A two-dimensional donor with mass ratio 2, odd in x and z: a lower bound from the local energy, built term by term

An electron moves in the xz plane at distance r from a charge 1 fixed at the origin, and at distance ρ from the z axis. Its mass is 2 along z and 1 across, so throughout, the z terms of ∇² and of products of gradients are divided by 2. E is the lowest level that is odd in x and z. In the crystal's effective atomic units
  H = −∇²/2 + V, with V = −1/r.
A large variational calculation gives E ≈ −0.110599 (computed), and the continuum for this symmetry starts at 0. The task is to prove a lower bound without a basis set.

The configurations are 0 ≤ ρ ≤ r. The lowest state is unique and has no nodes beyond those that its symmetry forces, so it is χ times a function of r and ρ², where χ = xz. As ∇²χ = 0, ∇²(χf) = χΔf, where Δf = ∇²f + 2∇χ·∇f/χ. Then, off the axis,
  |∇r|² = 1/2 + ρ²/(2r²), |∇ρ|² = 1, ∇r·∇ρ = ρ/r, Δr = 4/r − ρ²/(2r³), Δρ = 2/ρ.

The local energy of φ = χ exp(−S) is
  W = Hφ/φ = V + ΔS/2 − |∇S|²/2.
For any state ψ of this form, integration by parts gives ⟨ψ|H − W|ψ⟩ = ∫|∇ψ − ψ∇φ/φ|²/2 ≥ 0, so E ≥ inf W (Barta's inequality). Here S must be finite inside the region. It may have cusps, but no kink across a line, which would add a delta function to W. W is concave in the coefficients of S, so optimizing them is a convex problem with one constraint for each configuration, and only a few constraints are active. Adding a multiple of f to S changes W at the rate Δf/2 − ∇S·∇f. It can raise the best bound by at most its coefficient times the sum of these rates, weighted by the active constraints' Lagrange multipliers. Limits are for ε → 0⁺. Where W diverges, the constraint is that its leading coefficient is not negative, and the rates are those of that coefficient. The rates use the printed coefficients. Multipliers and optimized values are only computed. The multipliers add up to 1, apart from those where W diverges, and negligible ones are left out. “Proved” means that W ≥ the bound, with its denominators cleared, was verified rigorously for all configurations by Bernstein subdivision. Proved bounds are rounded down, and the gaps and their percentages come from the bounds and E as printed.

Start with S = αr, for which
  W = (2α − 1)/r − αρ²/(4r³) − α²/4 − α²ρ²/(4r²).
With α = 0.572, E ≥ −0.164 is proved, which leaves a gap of 0.053 to the computed E.
At the optimum, the active constraints are:
  (1) r = 5, ρ = 5 (perpendicular to the axis): W = −α²/2 + 7α/20 − 1/5, multiplier 1
  (2) r = ε, ρ = ε (at the origin, perpendicular to the axis): εW → 7α/4 − 1, multiplier 0.13
Constraint (1) lies on r = ρ, where
  W = (7α − 4)/(4ρ) − α²/2.

Each new term comes from a scan of simple ones, with constants sized from the variational wave function. Every candidate in turn is added, with all the coefficients roughly optimized, and one is picked by how much of the gap it closes, with a penalty for a long Δf. The other candidates shown are sampled afterwards, favouring those that gain, but leaving out any that beat it or nearly tie. Pairs of the candidates shown are tried too, though some may be skipped. A pair is kept only if it looks clearly better than those tried that include the term picked and have no tiny coefficient. The search also tries dropping a term that it added earlier, or changing any constant in it. These tries are reported only when they are adopted.

Round 1. About 50 candidates are tried for a term βf, including these:
  f = r²/(30 + r²), Δf = 30(270 + 5r² − 4ρ²)/(30 + r²)³.
  f = ρ⁴/r³, Δf = 20ρ²/r³ − 30ρ⁴/r⁵ + 15ρ⁶/(2r⁷).
  f = ρ²/r, Δf = 6/r − 7ρ²/r³ + 3ρ⁴/(2r⁵).
  f = ρ², Δf = 6. It makes ε²W → −2β² at r = 1/ε, ρ = 1/ε, so β = 0.
  f = ρ⁴/(r³(20 + r)), Δf = 20ρ²/(r³(20 + r)) − 30ρ⁴/(r⁵(20 + r)) + 15ρ⁶/(2r⁷(20 + r)) − 9ρ⁴/(r⁴(20 + r)²) + 7ρ⁶/(2r⁶(20 + r)²) + ρ⁴/(r³(20 + r)³) + ρ⁶/(r⁵(20 + r)³).
  f = r²/(100 + r²), Δf = 100(900 + 5r² − 4ρ²)/(100 + r²)³.
  f = ρ²/(2 + r), Δf = 6/(2 + r) − 8ρ²/(r(2 + r)²) + ρ⁴/(2r³(2 + r)²) + ρ⁴/(r²(2 + r)³) + ρ²/(2 + r)³.
With all the coefficients optimized again:
  f | rates at (1), (2) | weighted sum | best β | bound
  r²/(30 + r²) | −0.030, 0 | −0.03 | no gain (meaning under about 1% of what is left to gain)
  ρ⁴/r³ | −0.82, −1.3 | −0.99 | −0.13 | −0.137
  ρ²/r | −0.52, 0.25 | −0.49 | −0.053 | −0.139
  ρ⁴/(r³(20 + r)) | −0.032, −0.063 | −0.040 | −0.39 | −0.156
  r²/(100 + r²) | −0.013, 0 | −0.013 | no gain
  ρ²/(2 + r) | −0.41, 0 | −0.41 | −0.17 | −0.121
Keep ρ²/(2 + r), so that S = αr + βρ²/(2 + r).
With β = −0.173 and α = 0.664, E ≥ −0.1213 is proved, which leaves a gap of 0.011.
At the optimum, the active constraints are:
  (1) r = 8, ρ = 0 (along the axis): W = −α²/4 + α/4 + 3β/10 − 1/8, multiplier 0.4
  (2) r = 1.95, ρ = 1.95 (perpendicular to the axis): multiplier 0.38
  (3) r = 1/ε, ρ = 1/ε (far away, perpendicular to the axis): W → −α²/2 − αβ − β²/2, multiplier 0.22
Constraint (1) lies on ρ = 0, where
  W = (2α − 1)/r − α²/4 + 3β/(2 + r).

Round 2. About 50 candidates are tried for a term γf, including these:
  f = ρ⁴/(2 + r)⁴, Δf = 20ρ²/(2 + r)⁴ − 48ρ⁴/(r(2 + r)⁵) + 2ρ⁶/(r³(2 + r)⁵) + 10ρ⁶/(r²(2 + r)⁶) + 10ρ⁴/(2 + r)⁶.
  f = rρ²/(10 + r²), Δf = 6r/(10 + r²) + 8ρ²/(r(10 + r²)) − ρ⁴/(2r³(10 + r²)) − 19rρ²/(10 + r²)² − 2ρ⁴/(r(10 + r²)²) + 4r³ρ²/(10 + r²)³ + 4rρ⁴/(10 + r²)³.
  f = ρ²/(r(2 + r)), Δf = 6/(r(2 + r)) − 7ρ²/(r³(2 + r)) + 3ρ⁴/(2r⁵(2 + r)) − 7ρ²/(r²(2 + r)²) + 3ρ⁴/(2r⁴(2 + r)²) + ρ²/(r(2 + r)³) + ρ⁴/(r³(2 + r)³).
  f = ρ⁴/r³.
  f = ρ⁴/(r³(2 + r)), Δf = 20ρ²/(r³(2 + r)) − 30ρ⁴/(r⁵(2 + r)) + 15ρ⁶/(2r⁷(2 + r)) − 9ρ⁴/(r⁴(2 + r)²) + 7ρ⁶/(2r⁶(2 + r)²) + ρ⁴/(r³(2 + r)³) + ρ⁶/(r⁵(2 + r)³).
  f = ρ⁴/(20 + r)², Δf = 20ρ²/(20 + r)² − 24ρ⁴/(r(20 + r)³) + ρ⁶/(r³(20 + r)³) + 3ρ⁶/(r²(20 + r)⁴) + 3ρ⁴/(20 + r)⁴. It makes ε²W → −2γ² at r = 1/ε, ρ = 1/ε, so γ = 0.
With all the coefficients optimized again:
  f | rates at (1), (2), (3) | weighted sum | best γ | bound
  ρ⁴/(2 + r)⁴ | 0, −0.016, 0 | −0.0061 | −0.15 | −0.1207
  rρ²/(10 + r²) | 0.32, 0.23, −0.49 | 0.11 | 0.043 | −0.1175
  ρ²/(r(2 + r)) | 0.038, −0.18, 0 | −0.053 | −0.087 | −0.1181
  ρ⁴/r³ | 0, −1.2, −0.49 | −0.56 | −0.015 | −0.1135
  ρ⁴/(r³(2 + r)) | 0, −0.38, 0 | −0.14 | −0.057 | −0.1139
Keep ρ⁴/r³, so that S = αr + βρ²/(2 + r) + γρ⁴/r³.
With γ = −0.0146, β = −0.151 and α = 0.642, E ≥ −0.1136 is proved, which leaves a gap of 0.0030.
At the optimum, the active constraints are:
  (1) r = 4.1, ρ = 2.7 (at 41° to the axis): multiplier 0.69
  (2) r = 1/ε, ρ = 1/ε (far away, perpendicular to the axis): W → −α²/2 − αβ − αγ − β²/2 − βγ − γ²/2, multiplier 0.2
  (3) r = 1.9, ρ = 1.9 (perpendicular to the axis): multiplier 0.11

Round 3. About 50 candidates are tried for a term δf, including these:
  f = ρ²/(100 + r²), Δf = 6/(100 + r²) − 17ρ²/(100 + r²)² + 4r²ρ²/(100 + r²)³ + 4ρ⁴/(100 + r²)³.
  f = ln(20 + ρ²), Δf = 6/(20 + ρ²) − 4ρ²/(20 + ρ²)².
  f = ρ²/r.
  f = ρ⁴/(20 + r)². It makes ε²W → −2δ² at r = 1/ε, ρ = 1/ε, so δ = 0.
  f = ln(50 + ρ²), Δf = 6/(50 + ρ²) − 4ρ²/(50 + ρ²)².
  f = ρ². It makes ε²W → −2δ² at r = 1/ε, ρ = 1/ε, so δ = 0.
With all the coefficients optimized again:
  f | rates at (1), (2), (3) | weighted sum | best δ | bound
  ρ²/(100 + r²) | 0.0093, 0, 0.0079 | 0.0073 | 0.53 | −0.11216
  ln(20 + ρ²) | 0.032, 0, 0.031 | 0.025 | 0.038 | −0.11288
  ρ²/r | 0.173, −0.476, −0.385 | −0.018 | −0.016 | −0.11330
  ln(50 + ρ²) | 0.020, 0, 0.017 | 0.016 | 0.17 | −0.11223
Some of their pairs, including the one that looked best, as δf + ηg:
  f | g | best δ, η | bound
  ln(20 + ρ²) | ln(50 + ρ²) | −0.037, 0.21 | −0.11208
  ρ²/(100 + r²) | ln(20 + ρ²) | 0.71, 0.029 | −0.11212
  ρ²/(100 + r²) | ln(50 + ρ²) | 0.45, 0.13 | −0.11194
  ln(20 + ρ²) | ρ²/r | 0.12, −0.042 | −0.11163
Keep ln(20 + ρ²) and ρ²/r, so that S = αr + βρ²/(2 + r) + γρ⁴/r³ + δ ln(20 + ρ²) + ηρ²/r.
With η = −0.04, δ = 0.12, γ = −0.008, β = −0.121 and α = 0.6233, E ≥ −0.11167 is proved, which leaves a gap of 0.0011.
At the optimum, the active constraints are:
  (1) r = 4.9, ρ = 3.26 (at 42° to the axis): multiplier 0.49
  (2) r = 5.2, ρ = 5.2 (perpendicular to the axis): multiplier 0.3
  (3) r = 3.2, ρ = 1.9 (at 36° to the axis): multiplier 0.21

Round 4. About 40 candidates are tried for a term ζf, including these:
  f = r²/(5 + r), Δf = 9/(5 + r) − 6r/(5 + r)² − 3ρ²/(2r(5 + r)²) + r²/(5 + r)³ + ρ²/(5 + r)³.
  f = r²/(20 + r), Δf = 9/(20 + r) − 6r/(20 + r)² − 3ρ²/(2r(20 + r)²) + r²/(20 + r)³ + ρ²/(20 + r)³.
  f = ρ²/(5 + r)², Δf = 6/(5 + r)² − 16ρ²/(r(5 + r)³) + ρ⁴/(r³(5 + r)³) + 3ρ⁴/(r²(5 + r)⁴) + 3ρ²/(5 + r)⁴.
  f = ln(50 + r² − ρ²), Δf = 3/(50 + r² − ρ²) − 2r²/(50 + r² − ρ²)² + 2ρ²/(50 + r² − ρ²)².
With all the coefficients optimized again:
  f | rates at (1), (2), (3) | weighted sum | best ζ | bound
  r²/(5 + r) | 0.019, −0.093, 0.17 | 0.017 | 0.022 | −0.11133
  r²/(20 + r) | 0.019, −0.032, 0.080 | 0.017 | 0.021 | −0.11133
  ρ²/(5 + r)² | 0.00434, −0.0244, 0.0200 | −0.00099 | −0.19 | −0.11146
  ln(50 + r² − ρ²) | −0.0087, 0.03, 0.00040 | 0.0048 | 0.13 | −0.11111
Keep ln(50 + r² − ρ²), so that S = αr + βρ²/(2 + r) + γρ⁴/r³ + δ ln(20 + ρ²) + ηρ²/r + ζ ln(50 + r² − ρ²).
With ζ = 0.13, η = −0.048, δ = 0.061, γ = −0.0078, β = −0.0838 and α = 0.6109, E ≥ −0.11113 is proved, which leaves a gap of 0.00053.

In all, S = 0.6109r − 0.0838ρ²/(2 + r) − 0.0078ρ⁴/r³ + 0.061 ln(20 + ρ²) − 0.048ρ²/r + 0.13 ln(50 + r² − ρ²)
gives E ≥ −0.11113. The gap is 0.99% of the first one, and 0.48% of the binding energy. Optimized, all the terms give −0.11111, and leaving out one that was added earlier would give:
  without ρ²/(2 + r): −0.134
  without ρ⁴/r³: −0.1132
  without ln(20 + ρ²): −0.1132
  without ρ²/r: −0.1129